Ground-state bootstrap of an anharmonic well in a magnetic field

A spinless particle of unit mass and charge moves in ℝ², with ħ = 1, in a uniform field B = 1 across the plane. H = ½(p − A)² + V, with A = ½B(−y, x) and
  V = (x² + y²) + 0.25(x² + y²)² − 0.5x²y² − 0.5x.
Bound the ground energy E₀ on both sides.

Bounds, including those on V and trial energies, are rounded outwards (lower ones down, upper ones up). Widths, growth factors and percentages come from the printed numbers, and keep two significant digits.

Expanded,
  H = 0.5p_x² + 0.5p_y² − 0.5xp_y + 0.5yp_x + 0.25x⁴ + 0.25y⁴ + 1.125x² + 1.125y² − 0.5x.
Means are averaged over the symmetry y → −y with complex conjugation. The equations of motion are
  i[H, x] = p_x + 0.5y
  i[H, y] = p_y − 0.5x
  i[H, p_x] = 0.5p_y − x³ − 2.25x + 0.5
  i[H, p_y] = −0.5p_x − y³ − 2.25y
and stationarity gives
  O = y: ⟨p_y⟩ − 0.5⟨x⟩ = 0
  O = p_x: 0.5⟨p_y⟩ − ⟨x³⟩ − 2.25⟨x⟩ + 0.5 = 0
  O = xy: ⟨xp_y⟩ + ⟨yp_x⟩ − 0.5⟨x²⟩ + 0.5⟨y²⟩ = 0
  O = xp_x: ⟨p_x²⟩ + 0.5⟨xp_y⟩ + 0.5⟨yp_x⟩ − ⟨x⁴⟩ − 2.25⟨x²⟩ + 0.5⟨x⟩ = 0
  O = yp_y: ⟨p_y²⟩ − 0.5⟨xp_y⟩ − 0.5⟨yp_x⟩ − ⟨y⁴⟩ − 2.25⟨y²⟩ = 0
No operator lowers the ground energy, so ⟨O†[H, O]⟩ ≥ 0:
  O = x − iy: −⟨xp_y⟩ + ⟨yp_x⟩ + 0.5⟨x²⟩ + 0.5⟨y²⟩ + 1 ≥ 0
  O = p_x + ip_y: −0.5⟨p_x²⟩ − 0.5⟨p_y²⟩ + ⟨x³p_y⟩ − ⟨y³p_x⟩ + 2.25⟨xp_y⟩ − 2.25⟨yp_x⟩ − 0.5⟨p_y⟩ + 1.5⟨x²⟩ + 1.5⟨y²⟩ + 2.25 ≥ 0
  O = p_x − ip_y: 0.5⟨p_x²⟩ + 0.5⟨p_y²⟩ − ⟨x³p_y⟩ + ⟨y³p_x⟩ − 2.25⟨xp_y⟩ + 2.25⟨yp_x⟩ + 0.5⟨p_y⟩ + 1.5⟨x²⟩ + 1.5⟨y²⟩ + 2.25 ≥ 0
  O = p_x − ix: −⟨p_x²⟩ + 0.5⟨xp_y⟩ − 0.5⟨yp_x⟩ − ⟨x⁴⟩ − 0.75⟨x²⟩ + 0.5⟨x⟩ + 1.625 ≥ 0
  O = p_y − iy: −⟨p_y²⟩ + 0.5⟨xp_y⟩ − 0.5⟨yp_x⟩ − ⟨y⁴⟩ − 0.75⟨y²⟩ + 1.625 ≥ 0

The lowest Landau level and V ≥ −0.062, which a sum of squares proves, give E₀ ≥ 0.438. With mixed moments, H equals 1.5 + v†Gv, where the positive pivots of G's Gaussian elimination show that it is a sum of squares:
  v = (p_y, ip_x, y², x², iy, x, 1), G = [0.5, −0.155, 0, 0, −0.8, −0.25, 0; −0.155, 0.5, 0, 0.052, 0.25, 0.795, −0.139; 0, 0, 0.25, 0, 0, 0, −0.0782; 0, 0.052, 0, 0.25, 0, 0, −0.0841; −0.8, 0.25, 0, 0, 1.2814, 0.403, −0.001; −0.25, 0.795, 0, 0, 0.403, 1.2932, −0.198; 0, −0.139, −0.0782, −0.0841, −0.001, −0.198, 0.095], pivots ≈ 0.50, 0.45, 0.25, 0.24, 0.0014, 0.0011, 0.0085
So E₀ ≥ 1.5.

By themselves, squares O†O with O above weight 2 add nothing, since their leading terms can't cancel. They count in the rows that impose both ⟨O†O⟩ ≥ 0 and ⟨O†[H, O]⟩ ≥ 0. The weights are 1 for x and y and 2 for each momentum. The table has the least and greatest ⟨H⟩ that the constraints allow, for all O up to a weight, from exactly checked semidefinite duals. The width between them is relative to E₀ − min V ≈ 1.66.

constraints | free moments | lower | upper | width | seconds
squares only | 16 | 1.509 | none | — | 0.02
both, weight 2 | 13 | 1.509 | 1.72 | 0.13 | 0.04
both, weight 3 | 27 | 1.59340 | 1.5970 | 0.0022 | 0.1
both, weight 4 | 43 | 1.59361401 | 1.593628 | 8.4×10⁻⁶ | 0.5
both, weight 5 | 70 | 1.59361439 | 1.59361440 | 6.0×10⁻⁹ | 2

A trial state with 46 oscillator states a mode gives E₀ ≤ 1.59361440. With constraints left out at weight 3, each bound's distance from the opposite end of the best interval, [1.59361439, 1.59361440], grows by the factor in brackets:

restriction | lower | upper
momenta appear in no product | 1.5921 (×7.1) | 1.72 (×37)
no O above weight 2 mixes variables | 1.59329 (×1.5) | 1.5972 (×1.1)
⟨O†[H, O]⟩ ≥ 0 only to weight 2, stationarity kept | 1.509 (×390) | 1.72 (×37)
⟨O†O⟩ only to weight 2 | 1.509 (×390) | 1.72 (×37)

With ⟨H⟩ at most the trial state's energy, the constraints bound other means, beside uncertified values.

mean of | certified at weight 3 | an optimum with squares only
L = xp_y − yp_x | [0.01568, 0.01617] | 0.014
x² + y² | [0.59875, 0.59951] | 0.65
x | [0.1759, 0.1771] | 0.17
x² − y² | [0.0271, 0.0284] | 0.023
(x² + y²)² | [0.6926, 0.6970] | 0.46

The trial states (x + iy)ᵐ exp(−(x² + y²)/4v) have energies
  m = 0: 0.25/v + 2.25v + 1.5v² ≤ 1.641 at v = 0.28
  m = 1: 0.5/v − 0.5 + 4.5v + 4.5v² ≤ 2.895 at v = 0.27
At B = 0, weight 3 and a trial state put the ground energy in [1.52111, 1.52138], so the diamagnetic shift is in [0.072234, 0.072505]. Keeping the zero-field state adds B²⟨x² + y²⟩/8 ≈ 0.07748, which is 6.9% above the shift's upper bound. In other fields, at weight 3:

B | E₀ | ⟨xp_y − yp_x⟩
0.5 | [1.5394, 1.5435] | [0.0067, 0.0094]
1.5 | [1.6801, 1.6832] | [0.0235, 0.0262]
2 | [1.7957, 1.7982] | [0.0325, 0.0351]